Rotating before bounding: the cluster model in a field on an open chain of three sites

Each site has a spin ½ with Pauli matrices X, Y, Z, and a string is a product of these. Enclose the lowest eigenvalue E₀ of
  H = −2X₁Z₂ − 3Z₁X₂Z₃ − 3Z₂X₃ − 2Y₁ − 2Y₂ − 2Y₃

Bounds, including intermediate ones, are rounded outwards (lower ones down, upper ones up). Percentages come from the rounded numbers as printed.

A sum Σ aP of mutually anticommuting strings squares to Σ a², so it is at least −√(Σ a²). Splitting the terms into such groups,
  −2Y₁ − 2X₁Z₂ ≥ −√(4 + 4) = −2√2
  −2Y₂ − 3Z₂X₃ ≥ −√(4 + 9) = −√13
  −3Z₁X₂Z₃ − 2Y₃ ≥ −√(9 + 4) = −√13
and E₀ ≥ −2√2 − 2√13 ≥ −10.0396.

A unitary U = exp(iθG/2) keeps the spectrum but changes this bound, so G and θ can be chosen to improve it. A string P that anticommutes with G becomes U†PU = cP + i·sPG, where c = cos θ and s = sin θ. G = Z₁Z₂Z₃ with c = 0.6, s = 0.8 sends
  −2X₁Z₂ → −1.2X₁Z₂ − 1.6Y₁Z₃, −3Z₁X₂Z₃ → −1.8Z₁X₂Z₃ − 2.4Y₂, −3Z₂X₃ → −1.8Z₂X₃ − 2.4Z₁Y₃, −2Y₁ → −1.2Y₁ + 1.6X₁Z₂Z₃, −2Y₂ → −1.2Y₂ + 1.6Z₁X₂Z₃, −2Y₃ → −1.2Y₃ + 1.6Z₁Z₂X₃
and gives H′ = −1.2X₁Z₂ − 1.6Y₁Z₃ − 0.2Z₁X₂Z₃ − 3.6Y₂ − 1.8Z₂X₃ − 2.4Z₁Y₃ − 1.2Y₁ + 1.6X₁Z₂Z₃ − 1.2Y₃ + 1.6Z₁Z₂X₃.

Grouping again,
  −1.2Y₁ − 1.2X₁Z₂ + 1.6Z₁Z₂X₃ − 2.4Z₁Y₃ ≥ −3.347
  −3.6Y₂ − 1.8Z₂X₃ + 1.6X₁Z₂Z₃ ≥ −4.332
  −1.6Y₁Z₃ − 0.2Z₁X₂Z₃ − 1.2Y₃ ≥ −2.01
so E₀ ≥ −9.689.

For an upper bound, use the original H and take the state (unnormalized, with Z = 1 on ↑):
  7|↑↑↑⟩ + (5 + 3i)|↑↑↓⟩ + (5 + 5i)|↑↓↑⟩ + (−6 − i)|↑↓↓⟩ + (5 + 3i)|↓↑↑⟩ + (2 + 3i)|↓↑↓⟩ − 6|↓↓↑⟩ + (4 − i)|↓↓↓⟩ on sites 1, 2 and 3, with ⟨Y₁⟩ = 14/27, ⟨Y₂⟩ = 52/135, ⟨Y₃⟩ = 61/135, ⟨X₁Z₂⟩ = 107/135, ⟨Z₂X₃⟩ = 113/135, ⟨Z₁X₂Z₃⟩ = 103/135
This gives ⟨H⟩ = −2·(107/135) − 3·(103/135) − 3·(113/135) − 2·(14/27) − 2·(52/135) − 2·(61/135) = −1228/135 ≤ −9.0962.

Hence −9.689 ≤ E₀ ≤ −9.0962, a gap of 6.5% of the trial energy's depth below the spectrum's mean (at 0). Numerically (uncertified) E₀ ≈ −9.1389, so the lower bound has 93% of the slack.